The Neumann gap of a polyomino of 13 squares

· · · · A ·
· B C D E F
G H I J K ·
L · · · M ·

With ∂ψ/∂n = 0 on the boundary of these 13 unit squares, the continuum −∇² has λ₁ = 0. Bound λ₂. Where does the comparison with a graph lose?

Bounds are rounded outwards (lower ones down, upper ones up). Widths come from the printed bounds.

Let m be the mean of ψ on a square. Over adjacent pairs, Σ(m − m′)² ≤ ∫|∇ψ|², and the variance within the squares is at most ∫|∇ψ|²/π². Adding the variances between and within them gives 1/λ₂ ≤ 1/a + 1/π², where a is the gap of the squares' graph Laplacian.

Dropping BH, CI and EK leaves a tree. Join every pair of squares by its path. By Cauchy–Schwarz, 13/a is at most the largest total length of the paths through one link.

link | smaller side | sizes | each side's summed distances to it | total length
DJ | ABCDEF | 6, 7 | 8, 13 | 6×7 + 7×8 + 6×13 = 176
IJ | GHIL | 4, 9 | 6, 17 | 4×9 + 9×6 + 4×17 = 158
HI | GHL | 3, 10 | 3, 26 | 3×10 + 10×3 + 3×26 = 138
DE | AEF | 3, 10 | 2, 23 | 3×10 + 10×2 + 3×23 = 119
GH | GL | 2, 11 | 1, 36 | 2×11 + 11×1 + 2×36 = 105
CD | BC | 2, 11 | 1, 25 | 2×11 + 11×1 + 2×25 = 83
JK | KM | 2, 11 | 1, 24 | 2×11 + 11×1 + 2×24 = 81
GL | L | 1, 12 | 0, 47 | 12 + 47 = 59
BC | B | 1, 12 | 0, 36 | 12 + 36 = 48
KM | M | 1, 12 | 0, 35 | 12 + 35 = 47
AE | A | 1, 12 | 0, 34 | 12 + 34 = 46
EF | F | 1, 12 | 0, 34 | 12 + 34 = 46

So a ≥ 13/176 and λ₂ ≥ 0.0733. The full Laplacian has the diagonal (1, 2, 3, 3, 4, 1, 2, 3, 3, 3, 3, 1, 1). With 0.201 taken off it, the pivots are 0.799, 1.80, 2.24, 2.35, 2.12, 0.328, 1.80, 1.51, 1.08, 0.284, −11.5, 0.208, 0.012. Only K's is negative, so a > 0.201 and λ₂ ≥ 0.196. From above, try a bilinear ψ with these corner values:

  ·   ·   ·   · −13 −13   ·
  ·  10   7  −1 −10 −13 −14
 19  14   8  −1  −8 −12 −14
 20  18   8   0  −9 −11   ·
 22  22   ·   · −12 −11   ·

Summed from A to M, ∫|∇ψ|² = (36 + 168 + 436 + 394 + 88 + 16 + 120 + 424 + 436 + 388 + 58 + 64 + 24)/6 = 442, ∫ψ² = (5418 + 3504 + 598 + 1096 + 4204 + 6328 + 11400 + 5392 + 724 + 922 + 3628 + 15160 + 4170)/36 = 5212/3 and ∫ψ = 1/2. Without its mean, ψ gives λ₂ ≤ 0.255. On triangles of diameter h, Crouzeix–Raviart elements with Liu's correction, and conforming linear ones, give these lower and upper bounds:

h | edges | lower | upper | width/upper | time
1 | 89 | 0.217 | 0.255 | 15% | 9 ms
1/2 | 334 | 0.227 | 0.242 | 6.2% | 20 ms
1/4 | 1292 | 0.2317 | 0.2374 | 2.4% | 30 ms
1/8 | 5080 | 0.2334 | 0.2356 | 0.93% | 0.2 s (also bounding λ₃ to λ₆)

Test each step on an accurate normalized trial state, of energy 0.2345 (uncertified). Its Σ(m − m′)² is 0.2036, which is 87% of that energy. Its means carry 98.2% of the norm, and their Rayleigh quotient on the graph is 0.207, against a ≈ 0.202. The largest jumps in m are 0.19 at HI, 0.18 at IJ, 0.18 at CD and 0.16 at GH.